Inner projections for two electrons in a one-dimensional trap, with truncated Coulomb repulsion

Two electrons in ℝ have H = ½(p₁² + p₂² + r₁² + r₂²) + V in oscillator units, with V = 0.8/(0.5 + r) at distance r. E is the second level with even relative parity (a singlet) and an unexcited centre of mass.

Bounds are rounded outwards (lower ones down, upper ones up). Gaps come from the printed numbers.

Write the state as f(r) times the free exp(−r²/4). On f, H = 1 + K + V, and means ⟨…⟩ have the weight exp(−r²/2). Here Krᵏ = k rᵏ − k(k − 1) rᵏ⁻², so Kr² = −2 + 2r² and Kr³ = −6r + 3r³. Its levels are 0, 2, 4, 6, … ⟨Krᵏ⟩ = 0 and ⟨r⟩ = μ = √(2/π) ≈ 0.7978846 give ⟨r²⟩ = 1, ⟨r³⟩ = 2μ, ⟨r⁴⟩ = 3, ⟨r⁵⟩ = 8μ, ⟨r⁶⟩ = 15 and ⟨r⁷⟩ = 48μ.

Schwarz's inequality gives V ≥ |g⟩⟨g|/⟨g²/V⟩ for any g. Choosing g = (K − ε)f makes this weaker repulsion solvable: it lifts as many of K's levels above ε as the quadratic form G = ⟨fg⟩ + ⟨g²/V⟩ has negative directions. Try f = 1 − r², with Kf = 2 − 2r² and 1/V = (0.5 + r)/0.8:
⟨f²⟩ = ⟨1 − 2r² + r⁴⟩ = 1 − 2 + 3 = 2
⟨(0.5 + r)f²⟩ = ⟨1/2 + r − r² − 2r³ + (1/2)r⁴ + r⁵⟩ = 1 + 5μ.
So G ≈ 6.2368(ε − 2)² − 2.0000(ε − 2), negative from 2.000 to 2.321. Hence E − 1 ≥ 2.320.

At ε = 2.442, one of two levels must be lifted:
f = 1 − 0.636r² − 0.128r³
g = −1.17 + 0.768r + 0.281112r² − 0.071424r³
⟨fg⟩ ≈ ⟨−1.17 + 0.768r + 1.025232r² − 0.410112r³ − 0.27709123r⁴ + 0.009443328r⁵ + 0.009142272r⁶⟩ ≈ −0.820299
⟨g²/V⟩ ≈ ⟨0.8555625 + 0.587925r − 2.2888863r² + 0.28935252r³ + 0.72947317r⁴ − 0.063451814r⁵ − 0.047006991r⁶ + 0.0063767347r⁷⟩ ≈ 0.820028.
G ≈ −0.000271 < 0, so E − 1 ≥ 2.442. Bazley's projection on 2, 3, 4, 8 and 16 of K's eigenfunctions gives 2.369, 2.411, 2.425, 2.4415 and 2.4474.

Building f from the first n of 1, r², r³, …, with Rayleigh–Ritz in the same, encloses E − 1. Gaps are relative to V's shift of this level, about 0.451.
n | lower | upper | gap | time
3 | 2.4421 | 2.4519 | 2.2% | 10 ms
4 | 2.4488 | 2.4513 | 0.55% | 10 ms
6 | 2.45086 | 2.45111 | 0.055% | 20 ms
8 | 2.451073 | 2.451104 | 0.0069% | 30 ms
12 | 2.45110270 | 2.45110325 | 0.00012% | 80 ms
16 | 2.451103231 | 2.451103244 | 2.9×10⁻⁶% | 0.13 s
So 3.451103231 ≤ E ≤ 3.451103244.